A Delsarte–Yudin test of the axes through an eigenspace embedding of the Grassmann graph of 2-dimensional subspaces of GF(2)⁵ as a ground state of 1/r⁶ on ℝP²⁹

N = 155 undirected axes in ℝ³⁰ act as classical particles. Two at an angle θ have the distance r = sin θ. The energy E sums 1/r⁶ over all 11935 pairs, and E₀ is its minimum. The candidate is the axes through the vertices of the Grassmann graph of 2-dimensional subspaces of GF(2)⁵, which is distance-regular with intersection array {42, 24; 1, 9}, projected on the eigenspace 11 of its adjacency matrix and normalized.

Bounds are rounded outwards (lower ones down, upper ones up). Unlike other decimals, differences from a bound (also as percentages) use its printed value.

A vertex has 42, 112 others at graph distances 1, 2. The eigenvalue equation for the inner products t_i at distance i reads 42t₁ = 11, 1 + 17t₁ + 24t₂ = 11t₁, so they are 11/42, −3/28. Their squares sum to 31/6 over all vertices, which confirms the dimension 155/(31/6) = 30. For axes these inner products are squared.

With t = cos²θ, a pair has f(t) = 1/(1 − t)³. The zonal polynomials of ℝP²⁹ are P₁ = (30t − 1)/29, P₂ = (1088t² − 192t + 3)/899, P₃ = (15504t³ − 6120t² + 510t − 5)/9889, … Decimals are calculated from unrounded values, and then rounded.
t | partners n | f | P₁ | P₂ | P₃
9/784 | 112 | 1.035245 | −257/11368 | 291/278516 | 7.2349×10⁻⁶
121/1764 | 42 | 1.237608 | 311/8526 | −0.0056183 | 0.00062608
So E/N = ½ Σ n f = 83.9635. The candidate's structure factors S_k = 1 + Σ n P_k are S₁ = 0, S₂ = 236623/268569, S₃ = 1.0271, so it's a 1-design. Any configuration's S_k are sums of squares, and for h = Σ c_k P_k,
2E/N = 155c₀ − h(1) + Σ n (f − h) + Σ_(k≥1) c_k S_k.
A bound needs h ≤ f and c₁, c₂, … ≥ 0.

Interpolating f at its own 9/784, 9/784, 121/1764, 121/1764 gives Newton coefficients 1.035245, 3.141801, 7.026386, 12.82589, and h = 1.124249 + 4.356418 P₁ + 9.018907 P₂ + 8.180806 P₃. It proves E₀/N ≥ 75.789, and misses the candidate by (c₂S₂ + c₃S₃)/2 ≈ 8.17.

With S₁ = 0 the 154 partners have the mean t = 25/924, so Jensen's inequality suggests a tangent nearby. At t = 1/37, f = 50653/46656 and f′ = 3.347481, so the tangent is h = 1.10678 + 3.235899 P₁. The slack f − h = (1369/559872)(t − 1/37)²(2689 − 3626t + 1369t²)/(1 − t)³ is nonnegative on [0, 1). Hence E₀/N ≥ (155c₀ − h(1))/2 ≈ (155 × 1.10678 − 50653/11664)/2, and
83.604 ≤ E₀/N ≤ 83.964.

These bounds differ by 0.360, which is 13% of the 2.69 saved over random positions. Of the slack, 25.2% comes from t = 9/784 and 74.8% from t = 121/1764.